Temple and Schur bounds for Mn₄ as a centred triangle

Site 1 is Mn⁴⁺ (s = 3/2); sites 2, 3, 4 are Mn³⁺ (s = 2). H = Σ J Sᵢ·Sⱼ over 6 bonds (model values, cm⁻¹):
J = −12 on 1–4
J = −10 on 1–2, 1–3
J = 4 on 2–4, 3–4
J = 3 on 2–3
Bound E(S), the lowest energy of total spin S, and find the ground state's spin.

Bounds are rounded outwards (lower ones down, upper ones up), and the squared elements w and the terms of Schur's sum are rounded up. Errors and differences come from the printed numbers.

With S(…) summing spins, H is H₀ = 3 S₂·S₃ + 4 S(2,3)·S₄ − 10 S₁·S(2,3,4) plus V = −2 S₁·S₄. If S(2,3) and S(2,3,4) have spins a and b, H₀ has Kambe's levels ε = −0.5 a(a+1) + 7 b(b+1) − 5 S(S+1) − 11.25. Also −2 S₁·S₄ ≥ −2×(3/2)×2 = −6.

By Weyl, a sector's nth level is at least its nth ε − 6; ρ is this bound for n = 2. Its first Kambe state has ⟨H⟩ = η ≥ E, where each bond of V adds J × projection factors × the dot product of the groups it joins. V's squared elements w to other states follow from 6j symbols, and only nonzero ones are listed. Temple gives E ≥ η − Σw/(ρ − η) if η < ρ. The Schur complement gives E ≥ L if L < ρ and Σ w/(ε − 6 − L) ≤ η − L.

S = 11/2, 6 multiplets: (a, b) = (4, 4) at ε = −60, (3, 4) at −56, (2, 4) at −53, (4, 5) at 10, …
  η = −60 − 2×(3/20)×6 = −61.8, and ρ = −62.
  To (4, 5) at 10: w = 2²×2457/550 < 17.87
  Temple fails, as η ≥ ρ.
  Schur: L = −62.071 works, as 17.87/66.071 ≤ 0.27047 ≤ 0.271.

S = 9/2, 10 multiplets: (a, b) = (4, 3) at ε = −61, (3, 3) at −57, (2, 3) at −54, (1, 3) at −52, …
  η = −61 − 2×(−1/12)×(9/2) = −60.25, and ρ = −63.
  To (4, 4) at −5: w = 2²×363/64 < 22.69
  Temple fails, as η ≥ ρ.
  Schur: L = −63.001 works, as 22.69/52.001 ≤ 0.4364 ≤ 2.751. Only L < ρ stops L from rising, although V doesn't couple the first state to the second.

S = 13/2, 3 multiplets: (a, b) = (4, 5) at ε = −55, (3, 5) at −51, (4, 6) at 29.
  η = −55 − 2×(4/15)×(15/2) = −59, and ρ = −57.
  To (4, 6) at 29: w = 2²×5/2 = 10
  Temple: E ≥ −59 − 10/2 ≥ −64.000, worse than Weyl's −61.
  Schur: L = −59.122 works, as 10/82.122 ≤ 0.1218 ≤ 0.122.

S = 7/2, 14 multiplets: (a, b) = (4, 2) at ε = −58, (3, 2) at −54, (2, 2) at −51, (1, 2) at −49, …
  η = −58 − 2×(−2/3)×3 = −54, and ρ = −60.
  To (4, 3) at −16: w = 2²×75/14 < 21.43
  Temple fails, as η ≥ ρ.
  Schur: L = −60.001 works, as 21.43/38.001 ≤ 0.564 ≤ 6.001. Only L < ρ stops L from rising, although V doesn't couple the first state to the second.

Diagonalization certifies −62.05011 ≤ E(11/2) ≤ −62.05010. Errors from that upper end, relative to η − E ≈ −61.8 + 62.0501 = 0.2501, with Schur and Ritz keeping the lowest Kambe states exactly:
  Weyl: ≥ −66 (1579%)
  1 to 3 states: ≥ −62.071 (8.4%), ≤ −61.8 (100%)
  5 states: ≥ −62.05013 (0.012%), ≤ −62.04985 (0.10%)
Second-order perturbation theory, −61.8 − 17.87/70 ≈ −62.0553, is too low by 2.1% of η − E.

For other spins Weyl gives E(5/2) ≥ −53 from (3, 1), E(15/2) ≥ −52 from (4, 6), E(3/2) ≥ −39 from (2, 0), and no less for the rest. That leaves S = 9/2 and 11/2 open. With every sector diagonalized, E(11/2) ≤ −62.0501 and any other spin has E ≥ −60.6599, so 11/2 is lowest, by at least 1.3902 cm⁻¹.